Eight spin-polarized electrons on Haldane's sphere at 2l = 22 with Coulomb repulsion in the n = 2 level

N = 8 spin-polarized electrons share the 23 orbitals of one Landau level on a sphere, a finite shell with l = 11. That is the value 2l = (5/2) N + 2 of the conjugate Read–Rezayi ν = 2/5 state. With n_m the number of pairs of angular momentum 2l − m (m odd), and Haldane's pseudopotentials V_m as coefficients,
H = 0.436 n₁ + 0.3984 n₃ + 0.3397 n₅ + 0.2741 n₇ + 0.2421 n₉ + 0.2224 n₁₁ + 0.2093 n₁₃ + 0.2002 n₁₅ + 0.1941 n₁₇ + 0.1902 n₁₉ + 0.1881 n₂₁.
These are the rounded values for 1/r (in units of e²/εℓ) in the n = 2 Landau level, with r the chord in magnetic lengths ℓ and radius √9. There is no neutralizing background. Bound the ground-state energy E.

Bounds are rounded outwards (lower ones down, upper ones up), and the certificate's constant down. Gaps come from the printed numbers.

The 11 numbers n_m ≥ 0 sum to 28. Spread evenly over the pair states they give 8.559, the mean energy of all 490,314 states. The occupations 11000000000001111110000 of the L_z orbitals give E ≤ 8.065. An unrestricted determinant (0.1 s) gives E ≤ 8.002. The best vector in 12,346 occupation states (0.9 s) gives E ≤ 7.931. Gaps to the best upper bound are given as shares of the 0.628 gained below that mean.

Minimizing ⟨H⟩ over mean n_m, under conditions that every state obeys, bounds E from below. The rank-k density multipole has the square G_k = 8 + 2 Σ R_k(m) n_m ≥ 0, where the 6j symbol in R_k(m) = 23(−1)^m{11 11 22−m; 11 11 k} makes it a polynomial in x = (22 − m)(23 − m)/264 − 1: R₁ = x, R₂ = (264 x² + x − 88)/175.
With G₁ alone, the minimum 7.462 has n₇ = 620/29 and n₉ = 192/29, where R₁ ≈ −0.091, −0.311 and G₁ = 0. Dually, with rounded multipliers, every V_m ≥ 0.2873 + 0.1457 R₁, and Σ R_k n_m ≥ −4, so E ≥ 28·0.2873 − 4·0.1457 ≥ 7.461.
With G₁ and G₂ alone, the minimum 7.752 has n₁ ≈ 5.47, n₉ = 20.9 and n₂₁ ≈ 1.63, where R₂ ≈ 0.350, −0.359, 0.977 and G₁ = G₂ = 0. Dually, again with rounded multipliers, every V_m ≥ 0.3048 + 0.1565 R₁ + 0.0394 R₂, so E ≥ 28·0.3048 − 4·0.1959 ≥ 7.750.
With G₁, …, G₅ alone, the minimum 7.789 has n₁ ≈ 4.99, n₇ ≈ 8.74, n₉ ≈ 7.05 and n₁₃ ≈ 7.22, where R₅ ≈ −0.463, −0.139, −0.354, 0.281 and G₁ = G₂ = G₅ = 0.
Each row gives the bound, and the multipole that its minimum violates most, both from unrounded n_m.
conditions | E ≥ | gap | worst multipole | time
G_k, k ≤ 1 | 7.462 | 75% | G₂ = −18 | <1 ms
G_k, k ≤ 2 | 7.752 | 29% | G₅ = −15 | <1 ms
G_k, k ≤ 3 | 7.752 | 29% | G₅ = −15 | <1 ms
G_k, k ≤ 4 | 7.752 | 29% | G₅ = −15 | 1 ms
G_k, k ≤ 5 | 7.789 | 23% | G₁₆ = −2.4 | 2 ms
G_k, k ≤ 6 | 7.789 | 23% | G₁₆ = −2.4 | 2 ms
G_k, k ≤ 8 | 7.789 | 23% | G₁₆ = −2.4 | 3 ms
G_k, k ≤ 10 | 7.789 | 23% | G₁₆ = −2.4 | 3 ms
G_k, k ≤ 12 | 7.789 | 23% | G₁₆ = −2.4 | 4 ms
G_k, k ≤ 16 | 7.790 | 22% | all ≥ 0 | 7 ms
Onsager's choice, subtracting the potential's own multipole expansion, gives 6.898 (gap 164%).

A rounded certificate for the full linear program subtracts
0.0799 G₁ + 0.0177 G₂ + 0.0039 G₅ + 0.0006 G₁₆
from H, leaving the constant −0.81680 and pair energies ≥ 0.30737. So E ≥ 28·0.30737 − 0.81680 ≥ 7.789. The best trial state's excess of 0.142 over that sits, by unrounded values, in n₅ (48%), n₃ (22%), G₂ (16%) and G₅ (9%), with the other 5% in smaller terms. The unrounded certificate, which isn't printed, proves the stronger 7.790.

For cubic O, O†O + OO† has no three-body part, so it constrains the n_m too. Its positivity for O = a†a†a† (T1: 29 blocks up to 4×4, 60 ms) leaves the bound as it is. Adding O = a†a†a (T2: 33 blocks up to 11×11, 0.1 s) gives 7.874 (gap 9.1%). In all, 7.874 ≤ E ≤ 7.931, with the lower bound from the run with T2, whose own certificate isn't printed.

The mean n_m for m ≤ 19 at each optimum, and the structure factor from all the unrounded n_m (uncertified):
m | x | spread evenly | linear program | + T1, T2 | best trial
1 | 0.75 | 4.76 | 5.01 | 4.47 | 4.08
3 | 0.44 | 4.32 | 0 | 0.86 | 1.15
5 | 0.16 | 3.87 | 0 | 1.47 | 3.22
7 | −0.09 | 3.43 | 9.11 | 7.26 | 4.74
9 | −0.31 | 2.99 | 5.21 | 4.01 | 5.37
11 | −0.50 | 2.55 | 2.53 | 4.86 | 4.29
13 | −0.66 | 2.10 | 6.14 | 3.02 | 2.59
15 | −0.79 | 1.66 | 0 | 1.71 | 1.73
17 | −0.89 | 1.22 | 0 | 0.34 | 0.71
19 | −0.95 | 0.77 | 0 | 0.00 | 0.14
G_k/8 for k = 1, …, 12, linear program: 0, 0, 2.44, 0.63, 0, 0.20, 0.63, 1.44, 0.48, 0.29, 1.41, 1.20.
+ T1, T2: 0.00, 0.12, 2.08, 0.61, 0.29, 0.38, 0.69, 1.04, 0.75, 0.59, 0.88, 1.27.
Best trial: 0.00, 0.16, 1.84, 0.67, 0.43, 0.55, 0.71, 0.73, 0.85, 0.96, 0.89, 0.88.

Adding ⟨H⟩ ≤ 7.932 (just above the upper bound) and extremizing each quantity proves that every ground state has 3.08 ≤ ⟨n₁⟩ ≤ 5.38, ⟨n₃⟩ ≤ 3.55, 10.62 ≤ ⟨G₃⟩ ≤ 17.18 and G₁ ≤ 0.712. As L(L + 1) = 132 G₁, its angular momentum is L ≤ 9, out of a possible 60.